Anharmonic zero-point energy of FSbCl

In dimensionless normal coordinates q ∈ ℝ³, without rotational and Coriolis terms, model FSbCl by H = Σωᵢ(pᵢ² + qᵢ²)/2 + V₃ + V₄ + 0.004Σqᵢ⁶, with pᵢ = −i∂ᵢ. In cm⁻¹, ω₁ = 601 (Sb–F stretch), ω₂ = 362 (Sb–Cl stretch) and ω₃ = 158 (bend), and

V₃ = −31q₁³ + 5.2q₁²q₂ − 7.7q₁q₂q₃ + 17q₁q₃² − 15q₂³ − 3.3q₃³,
V₄ = 2.1q₁⁴ + 0.035q₁²q₂² − 3.9q₁²q₃² + 0.95q₂⁴ + 1.2q₃⁴.

These are the leading terms, rounded, of a fit to B3LYP/def2-TZVPP gradients, and the sextic wall is added by hand. Bound the lowest eigenvalue E. All claims are about this model, not about experiment.

Bounds, including any figure marked "at least", are rounded outwards (lower ones down, upper ones up), and the threshold for t is rounded up. Widths and percentages come from the printed numbers.

The wall is needed. Without it, the potential along q = t(1, 0, 1) is 379.5t² − 17.3t³ − 0.6t⁴, negative beyond t = 14.6, so a wave packet moved out there has arbitrarily low energy.

The harmonic ground state has energy 560.5, plus ¾(2.1 + 0.95 + 1.2) + ¼(0.035 − 3.9) = 2.22125 from V₄ and 0.0225 from the wall. So E ≤ 562.74375. At second order, V₃'s mean slopes lower this by 38²/1202 + 19.9²/724 + 4.95²/316 = 1.826, and its three-quantum states by 0.662 (0.400 from q₁³). The result, 560.256, is no bound.

For polynomials Wᵢ(q), ‖(∂ᵢ + Wᵢ)ψ‖² ≥ 0 says that pᵢ² ≥ ∂ᵢWᵢ − Wᵢ². So E ≥ L if the potential plus Σωᵢ(∂ᵢWᵢ − Wᵢ²)/2 − L is a sum of squares. A semidefinite program finds W and a Gram matrix of size 20, which are then made exact and checked. The slack is the distance from L to the best upper bound, 560.288, relative to the 2.46 by which the harmonic state lies above that.

terms in Wᵢ | coefficients | L | slack | time
linear | 12 | 441.1 | 4850% | 100 ms
linear, and qᵢ², qᵢ³ | 18 | 543.2 | 695% | 90 ms
any quadratic (without qᵢ³) | 30 | 549.2 | 451% | 100 ms
cubic in qᵢ and one other mode | 48 | 557.4 | 117% | 100 ms
any cubic | 60 | 560.09 | 8.0% | 200 ms

Ritz's method gives E ≤ 560.930 with up to 2 quanta (10 states), 560.289 with up to 4 quanta (35 states) and 560.288 with up to 6 quanta (84 states). Up to 14 quanta change none of these digits.

The last certificate's largest terms are

W₁ ≈ q₁ − 0.051q₁² − 0.049 + 0.024q₃² − 0.006q₂q₃
W₂ ≈ 1.001q₂ − 0.041q₂² − 0.038 − 0.008q₁q₃ + 0.008q₁²
W₃ ≈ 1.009q₃ − 0.026 − 0.02q₃² + 0.016q₁q₃ + 0.011q₁²

To first order, −31q₁³ calls for 3·(−31)/1803 = −0.052 as the coefficient of q₁² in W₁; the optimum has −0.051. The dual program is a relaxation: it minimizes the energy over moments of q that obey just these inequalities. The next table gives the fall in L when one Wᵢ alone is kept linear, and uncertified moments for linear W / cubic W / the best Ritz state.

mode | loss | ⟨q⟩ | ⟨q²⟩ | ⟨q⁴⟩
1 (601) | 59 | 0.029 / 0.063 / 0.063 | 0.693 / 0.508 / 0.508 | 68.85 / 0.59 / 0.78
2 (362) | 27 | 0.023 / 0.054 / 0.054 | 0.599 / 0.504 / 0.504 | 20.53 / 0.69 / 0.77
3 (158) | 1.7 | 0.010 / 0.030 / 0.030 | 0.543 / 0.497 / 0.495 | 33.52 / 0.57 / 0.73

Of the first row's slack, the second row (one-mode terms) removes 86%, and the fourth (those and pairs of modes) 98%. For this model of FSbCl, 560.09 ≤ E ≤ 560.288, a width of 0.035% of E. The harmonic value 560.5 is too high by at least 0.21, and the second-order one is not excluded. With the wall raised from 0.004, the same methods give [560.22, 560.34] (width 0.12) at 0.012 and [560.36, 560.50] (width 0.14) at 0.04.

Gaps and ratios use the printed bounds unless stated. Intermediate decimals and uncertified values are each rounded from full precision. The final lower bound is the row 'any cubic', and needs its whole certificate, not just the terms printed.